Sobolev-type inequalities for a Coulomb-plus-quadratic potential in five dimensions

(a) A particle in five dimensions has H = −∇² + V with V = 2r² − 1/r (ħ²/2m = 1). E₀ is its lowest energy with angular momentum ℓ = 2. Bound E₀ from below by integrals over the classically allowed region.
(b) As in (a), with V = 4r² − 1/r.
(c) As in (a), with V = 9r² − 1/r.

Bounds are rounded outwards (lower ones down, upper ones up), and integrals are rounded up. Gaps and percentages come from the rounded numbers as printed.

(a) Writing ψ = r²Yf(r), with Y a spherical harmonic, makes f a radial function in 9 dimensions, with ∇²f = f″ + 8f′/r and weight r⁸.

On the line, a well −v binds with energy at most κ², where κ^(2p − 1) = Cₚ∫vᵖ, C₁ = 1/2, C₂ = 3/16 and C₃ = 5/36 (Keller's sharp form of Sobolev's inequality). In the variable ln r, H ≥ μ says that the well r²(μ − V) binds with κ ≤ 7/2. V increases, so for μ = V(R) it is enough that Cₚ∫r^(2p − 1)(μ − V)ᵖ dr over (0, R) is at most (7/2)^(2p − 1).

With r = Rs, μ − V = a(1 − s²) + b(1/s − 1), where a = 2R² and b = 1/R. Let Iₚ = ∫r^(2p − 1)(μ − V)ᵖ over (0, R).

I₁ = R²(a/4 + b/2) = R⁴/2 + R/2. At R = 1.8, with each term rounded up, that is at most 5.249 + 0.9 = 6.149, within the allowed 7, so E₀ ≥ 2·1.8² − 1/1.8 = 1333/225 > 5.9244.

I₂ = R⁴(a²/24 + ab/10 + b²/12) = R⁸/6 + R⁵/5 + R²/12. At R = 2.44, with each term rounded up, that is at most 209.4 + 17.3 + 0.5 = 227.2, within the allowed 686/3, so E₀ ≥ 2·2.44² − 1/2.44 > 11.4973.

I₃ = R⁶(a³/120 + 11a²b/420 + 9ab²/280 + b³/60) = R¹²/15 + 11R⁹/105 + 9R⁶/140 + R³/60. At R = 2.465, with each term rounded up, that is at most 3356 + 353 + 15 + 1 = 3725, within the allowed 151263/40, so E₀ ≥ 2·2.465² − 1/2.465 > 11.7467.

Upper bound. The mean energy of any trial state is at least E₀. The state f = e^(−a²r²/2) has ⟨rⁿ⁺²⟩/⟨rⁿ⟩ = (n + 9)/(2a²) and ⟨r⟩ = 128/(35√π·a), and kinetic energy 9a²/2. So ⟨H⟩ = 9a²/2 + 9/a² − 32a/(35√π), which has a minimum near a = 1.20, and a = 6/5 gives E₀ ≤ 162/25 + 25/4 − 192/(175√π) < 12.1111.

So 11.7467 ≤ E₀ ≤ 12.1111, a gap of 5.6% of the kinetic energy (6.52). Numerically (uncertified) E₀ ≈ 12.11024. On the same scale the lower bounds 5.9244, 11.4973 and 11.7467 miss it by 95%, 9.4% and 5.6%, and the upper by 0.013%.

(b) With r = Rs, μ − V = a(1 − s²) + b(1/s − 1), where a = 4R² and b = 1/R.

I₁ = R²(a/4 + b/2) = R⁴ + R/2. At R = 1.55, with each term rounded up, that is at most 5.773 + 0.775 = 6.548, within the allowed 7, so E₀ ≥ 4·1.55² − 1/1.55 = 27791/3100 > 8.9648.

I₂ = R⁴(a²/24 + ab/10 + b²/12) = 2R⁸/3 + 2R⁵/5 + R²/12. At R = 2.05, with each term rounded up, that is at most 208 + 14.5 + 0.4 = 222.9, within the allowed 686/3, so E₀ ≥ 4·2.05² − 1/2.05 = 66921/4100 > 16.3221.

I₃ = R⁶(a³/120 + 11a²b/420 + 9ab²/280 + b³/60) = 8R¹²/15 + 44R⁹/105 + 9R⁶/70 + R³/60. At R = 2.075, with each term rounded up, that is at most 3398 + 299 + 11 + 1 = 3709, within the allowed 151263/40, so E₀ ≥ 4·2.075² − 1/2.075 > 16.7405.

Upper bound. The state f = e^(−a²r²/2) has ⟨rⁿ⁺²⟩/⟨rⁿ⟩ = (n + 9)/(2a²) and ⟨r⟩ = 128/(35√π·a), and kinetic energy 9a²/2. So ⟨H⟩ = 9a²/2 + 18/a² − 32a/(35√π), which has a minimum near a = 1.43, and a = 17/12 gives E₀ ≤ 289/32 + 2592/289 − 136/(105√π) < 17.2694.

So 16.7405 ≤ E₀ ≤ 17.2694, a gap of 5.8% of the kinetic energy (9.19). Numerically (uncertified) E₀ ≈ 17.26626. On the same scale the lower bounds 8.9648, 16.3221 and 16.7405 miss it by 90%, 10% and 5.7%, and the upper by 0.034%.

(c) With r = Rs, μ − V = a(1 − s²) + b(1/s − 1), where a = 9R² and b = 1/R.

I₁ = R²(a/4 + b/2) = 9R⁴/4 + R/2. At R = 1.25, with each term rounded up, that is at most 5.494 + 0.625 = 6.119, within the allowed 7, so E₀ ≥ 9·1.25² − 1/1.25 = 1061/80 = 13.2625.

I₂ = R⁴(a²/24 + ab/10 + b²/12) = 27R⁸/8 + 9R⁵/10 + R²/12. At R = 1.68, with each term rounded up, that is at most 214.2 + 12.1 + 0.3 = 226.6, within the allowed 686/3, so E₀ ≥ 9·1.68² − 1/1.68 > 24.8063.

I₃ = R⁶(a³/120 + 11a²b/420 + 9ab²/280 + b³/60) = 243R¹²/40 + 297R⁹/140 + 81R⁶/280 + R³/60. At R = 1.695, with each term rounded up, that is at most 3417 + 245 + 7 + 1 = 3670, within the allowed 151263/40, so E₀ ≥ 9·1.695² − 1/1.695 > 25.2672.

Upper bound. The state f = e^(−a²r²/2) has ⟨rⁿ⁺²⟩/⟨rⁿ⟩ = (n + 9)/(2a²) and ⟨r⟩ = 128/(35√π·a), and kinetic energy 9a²/2. So ⟨H⟩ = 9a²/2 + 81/(2a²) − 32a/(35√π), which has a minimum near a = 1.75, and a = 7/4 gives E₀ ≤ 441/32 + 648/49 − 8/(5√π) < 26.1031.

So 25.2672 ≤ E₀ ≤ 26.1031, a gap of 6.1% of the kinetic energy (13.7). Numerically (uncertified) E₀ ≈ 26.10232. On the same scale the lower bounds 13.2625, 24.8063 and 25.2672 miss it by 94%, 9.5% and 6.1%, and the upper by 0.0057%.